Entropy of the two-species Widom–Rowlinson gas on the bilayer square lattice

The infinite bilayer square lattice has sites A and B in each cell (x,y). The bonds are A–A(1,0), A–A(0,1), A–B, B–B(1,0), B–B(0,1) and their translates, where a bare letter means cell 0. Each site is empty (0, with n = 0) or holds a particle a or b (n = 1). cᵢⱼ is 1 for two particles of different species and otherwise 0. The Boltzmann weight has a factor (1 − cᵢⱼ) for each bond. Z sums these weights on a box of N sites with free boundaries. Bound p = lim (ln Z)/N, the entropy per site.

Bounds are rounded outwards (lower ones down, upper ones up). Gaps and percentages come from the printed numbers.

Give the states 0, a, b independent probabilities (1/2, 1/2, 0) on every site, which breaks no exclusion. No state has an entropy above p, so p ≥ 0.6931.

Order the sites by y, then x, then letter, and write the weight as a product of one factor W per site, which depends on that site and on a few earlier ones, its shield. Summing over the last site turns its W into a number R(shield), and so on backwards, so each site multiplies Z by between min R and max R. Moving a positive factor from some sites in one W to their translates in another leaves p unchanged, and can make R more even. Each site is numbered 0, and its shield 1, 2, … is the first k of its list, but always includes those before the semicolon, with which it interacts.
A: A(−1,0), A(0,−1); B(−1,0), A(1,−1), B(0,−1), B(1,−1), A(2,−1), B(2,−1), A(3,−1), A(−2,0)
B: A, B(−1,0), B(0,−1); B(1,−1), B(2,−1), A(1,−1), A(−1,0), A(2,−1), B(3,−1), B(−2,0)
Shield states are listed up to permuting the species. States that break an exclusion within the shield cannot occur, and are left out.

With nothing moved, only the sites that interact with site 0 matter.
A: W = (1 − c₀₁)(1 − c₀₂), so R(00) = 3, R(0a) = R(a0) = R(aa) = 2, R(ab) = 1.
B: W = (1 − c₀₁)(1 − c₀₂)(1 − c₀₃), so R(000) = 3, R(0ab) = R(a0b) = R(aab) = R(ab0) = R(aba) = R(abb) = 1, and otherwise R = 2.
Hence 1 × 1 ≤ e^(2p) ≤ 3 × 3, and 0.000 ≤ p ≤ 1.099.

At k = 2, move factors from 1 of A to 0 of A; 2 of A to 0 of A; 2 of B to 0 of B and 3 of B to 0 of B.
A: W = (1 − c₀₁)(1 − c₀₂) · (5/7)^(2n₀ − n₁ − n₂), so R(00) = 1 + 2×25/49 = 99/49, R(0a) = R(a0) = 7/5 + 5/7 = 74/35, R(aa) = 49/25 + 1 = 74/25, R(ab) = 49/25.
B: W = (1 − c₀₁)(1 − c₀₂)(1 − c₀₃) · (5/6)^(2n₀ − n₂ − n₃), so R(000) = 1 + 2×25/36 = 43/18, R(0aa) = R(aaa) = 36/25 + 1 = 61/25, R(0ab) = R(aab) = R(aba) = R(abb) = 36/25, R(a00) = 1 + 25/36 = 61/36, R(a0b) = R(ab0) = 6/5, and otherwise R = 61/30.
Hence 49/25 × 6/5 ≤ e^(2p) ≤ 74/25 × 61/25, and 0.427 ≤ p ≤ 0.989.

At k = 4, move factors from 1 of A to 0 of A; 2 of A to 0 of A; 3 of B to 0 of B; 1,2 of A to 0,4 of A and 1,2 of B to 0,3 of A.
A: With the exclusion already obeyed on 1–3 and 2–4, W = (1 − c₀₁)(1 − c₀₂) · (4/5)^(n₀ − n₀n₄ − n₁ + n₁n₂) · (3/4)^(n₀ − n₂) · (2/3)^(c₀₃ + c₀₄ − c₁₂), so R(0000) = 11/5, R(000a) = 9/4, R(00aa) = 25/12, R(0a00) = R(0aa0) = R(aa00) = R(aaa0) = 32/15, R(0a0a) = R(0aaa) = R(aa0a) = R(aaaa) = 4/3 + 1 = 7/3, R(0ab0) = 4/3 + 8/15 = 28/15, R(a00a) = R(a0aa) = 35/16, R(a00b) = R(a0ab) = 15/8, and otherwise R = 2.
B: With the exclusion already obeyed on 3–4, W = (1 − c₀₁)(1 − c₀₂)(1 − c₀₃) · (2/3)^(−c₁₂ + n₀ − n₃). The 32 sums run from R(0ab0) = 3/2 to R(00a0) = 3/2 + 1 = 5/2.
Hence 28/15 × 3/2 ≤ e^(2p) ≤ 7/3 × 5/2, and 0.514 ≤ p ≤ 0.882.

Next, arbitrary moved factors are optimized for each side separately, the lower one by a local search. The upper bound is then the Markov entropy decomposition, which replaces the entropy per site by that of a site given its shield. Gaps are relative to Δ ≈ 0.727, the midpoint of the best bounds.
k | shield states | p ≥ | p ≤ | gap/Δ | time
2 | 19 | 0.694 | 0.882 | 26% | 0.2 s
3 | 25 | 0.694 | 0.821 | 17% | 0.2 s
4 | 57 | 0.704 | 0.791 | 12% | 0.3 s
5 | 137 | 0.710 | 0.760 | 6.9% | 0.4 s
6 | 317 | 0.710 | 0.751 | 5.6% | 0.7 s
7 | 671 | 0.710 | 0.749 | 5.4% | 2 s
8 | 1,374 | 0.714 | 0.741 | 3.7% | 14 s
9 | 3,400 | 0.714 | 0.740 | 3.6% | 25 s
10 | 8,225 | 0.716 | 0.738 | 3.0% | 32 s

Adding B(0,−1) for A and B(2,−1) for B at k = 5 divides the gap by 1.7, while adding A(3,−1) for A and B(3,−1) for B at k = 9 removes 3.7% of it. The Bethe approximation, 0.7170, is not excluded by the bounds. At k = 6, the upper bound is 1.099 with nothing moved, 0.882 with one-site factors, 0.775 with pairs, 0.754 with triples and 0.751 with four-site factors, as with all factors.

The local distribution that attains the k = 10 upper bound has, uncertified, ⟨nᵢ⟩ = 0.434, against 0.500 in the product state. With an added weight w^(nᵢ) for each site, the bounds on p are these.
w | product state ≥ | k = 6 ≥ | k = 6 ≤
4/5 | 0.587 | 0.622 | 0.657
7/8 | 0.628 | 0.653 | 0.694
10/11 | 0.646 | 0.666 | 0.710
1 | 0.693 | 0.710 | 0.751
11/10 | 0.741 | 0.751 | 0.794
8/7 | 0.761 | 0.770 | 0.812
5/4 | 0.810 | 0.815 | 0.856